6 + 7 + 4 unequal charges on the sphere S² with the Gaussian core exp(−3r²)

17 classical particles lie on the unit sphere in ℝ³: 6 of kind A with charge q = 1, 7 of kind B with charge q = 2 and 4 of kind C with charge q = 6. A pair at chord distance r has the energy qq′ times exp(−3r²). Enclose the lowest total energy E₀.

Bounds are rounded outwards (lower ones down, upper ones up). Unless stated otherwise, gaps come from the printed bounds, and shares of the gap are rounded so that they add up.

With t = x·y = 1 − r²/2, two unit charges have f(t) = exp(6t − 6). The zonal polynomials of S² are P₁ = t, P₂ = (3t² − 1)/2, P₃ = (5t³ − 3t)/2, P₄ = (35t⁴ − 30t² + 3)/8, … By the addition theorem, Σ_ij z_i z_j P_k(t_ij) ≥ 0 for any weights z.

First take z = q. Then any h = Σ c_k P_k ≤ f with c₁, c₂, … ≥ 0 gives E₀ ≥ [1936c₀ − 178h(1)]/2, as Σq = 44 and Σq² = 178. That is the Delsarte–Yudin problem for M = 968/89 ≈ 10.876 equal particles. If their low multipoles vanished, a particle's partners would have Σ t^j = M⟨t^j⟩ − 1, with the uniform average ⟨t^j⟩, that is −1, 2.6255, −1, 1.1753, −1, … The best h of degree m touches f at the nodes t of their Gauss or Radau rule, with weights w, and proves 89 Σ w f. The table uses the unrounded t and w.
m | t (w) | f(t) | lower bound
1 | −0.101 (9.88) | 0.001350 | 1.1
2 | −1 (2.37), 0.183 (7.5) | 6.144×10⁻⁶, 0.007437 | 4.9
3 | −0.653 (4.51), 0.362 (5.37) | 4.931×10⁻⁵, 0.02176 | 10.41
4 | −1 (0.79), −0.496 (4.31), 0.403 (4.77) | 6.144×10⁻⁶, 0.0001267, 0.02790 | 11.90

A single h touches f at the same t for all pairs, whatever their charges. Instead give pairs of the kinds a and b their own h_ab = c_ab + Σ G_k[a, b] P_k ≤ f. If the matrices G_k are positive semidefinite, each multipole term T_k = ½ Σ_ij q_i q_j G_k[a_i, a_j] P_k(t_ij) is nonnegative, and E is a constant plus Σ_pairs qq′(f − h_ab) + Σ T_k. A certificate of degree 3, checked in interval arithmetic, is
h_AA = 0.03924 + 0.1471 P₁ + 0.1413 P₂ + 0.1179 P₃
h_AB = 0.03935 + 0.129 P₁ + 0.1243 P₂ + 0.0914 P₃
h_AC = 0.0323 + 0.0847 P₁ + 0.0767 P₂ + 0.043 P₃
h_BB = 0.03795 + 0.1132 P₁ + 0.1094 P₂ + 0.0711 P₃
h_BC = 0.02959 + 0.0743 P₁ + 0.0675 P₂ + 0.0336 P₃
h_CC = 0.02114 + 0.0488 P₁ + 0.0417 P₂ + 0.016 P₃
The G_k pass an exact positivity test, with determinants 2.5×10⁻¹⁰, 4.0×10⁻¹⁰, 8.4×10⁻¹⁰. The constant is qq′c_ab for each pair, less ½q² Σ_k G_k[a, a] for each particle:
E₀ ≥ 15 × 0.03924 + 84 × 0.03935 + 144 × 0.0323 + 84 × 0.03795 + 336 × 0.02959 + 216 × 0.02114 − 3 × 0.4063 − 14 × 0.2937 − 72 × 0.1065 = 13.24278.

Semidefinite programs give the best certificates. The middle columns are the dual optimum's nearest shell with at least 0.05 partners, as t (partners), and are uncertified.
degree | A around A | A around B | A around C | B around B | B around C | C around C | lower bound | seconds
1 | 0.019 (5) | −0.006 (6) | −0.075 (6) | −0.031 (6) | −0.1 (7) | −0.17 (3) | 1.2 | 0.06
2 | 0.356 (4.58) | 0.32 (4.46) | 0.219 (4.2) | 0.283 (5.07) | 0.184 (4.83) | 0.085 (2.69) | 5.7 | 0.09
3 | 0.599 (3.29) | 0.551 (3.79) | 0.4 (2.02) | 0.506 (2.71) | 0.361 (3.76) | 0.235 (2.18) | 13.27 | 0.1
5 | 0.787 (3.27) | 0.694 (1.23) | 0.441 (2.56) | 0.625 (3.21) | 0.413 (2.35) | 0.27 (2.31) | 17.946 | 0.2
7 | 0.839 (2.4) | 0.673 (2.26) | 0.467 (0.44) | 0.624 (2.3) | 0.445 (2.34) | 0.307 (2.73) | 18.546 | 0.3
12 | 0.886 (0.62) | 0.675 (1.72) | 0.453 (0.67) | 0.637 (2.56) | 0.443 (2.19) | 0.308 (2.77) | 18.587 | 0.7
20 | 0.84 (2.53) | 0.674 (1.72) | 0.452 (0.72) | 0.636 (2.6) | 0.443 (2.16) | 0.308 (2.76) | 18.588 | 1.2

The best of 800 numerical descents (point group Cs) has its nearest pairs in these ranges (up to four in a row).
pairs | t (partners) | energy of all such pairs
A around A | 0.85 to 0.82 (2), 0.75 (0.33), 0.65 (0.67), 0.56 (0.33) | 2.8875
A around B | 0.76 to 0.63 (1.57), 0.53 (0.29), 0.34 (0.29), 0.2 to −0.01 (2.29) | 4.4541
A around C | 0.52 (0.5), 0.02 to −0.03 (0.75), −0.15 (0.5), −0.22 (0.5) | 0.7322
B around B | 0.65 to 0.63 (1.71), 0.56 to 0.55 (0.57), 0.11 (0.57), −0.07 to −0.08 (0.86) | 3.3368
B around C | 0.48 to 0.42 (2.5), −0.17 (0.25), −0.26 (0.5), −0.33 (0.5) | 4.6063
C around C | 0.32 to 0.3 (2.5), −0.73 (0.5) | 2.7529
So 18.588 ≤ E₀ ≤ 18.770. Relative to the upper bound, the gap is 37% with a single h of degree 4, and with matrices 94% at degree 1, 70% at 2, 29% at 3, 4.4% at 5, 1.2% at 7, 0.97% at 12 and 0.97% at 20.

From unrounded values, the last gap comes from f − h on BC pairs (18%), f − h on AB pairs (10%), T₂ (9%), f − h on AC pairs (9%) and other terms, each no larger (54% in all). In the degree-20 certificate, the top eigenvectors of G₁, G₂, …, times the charges, weight a C 3.46, 3.11, 2.42, 1.41, 0.12, −1.01, −1.62 times as much as an A, against the charge ratio 6.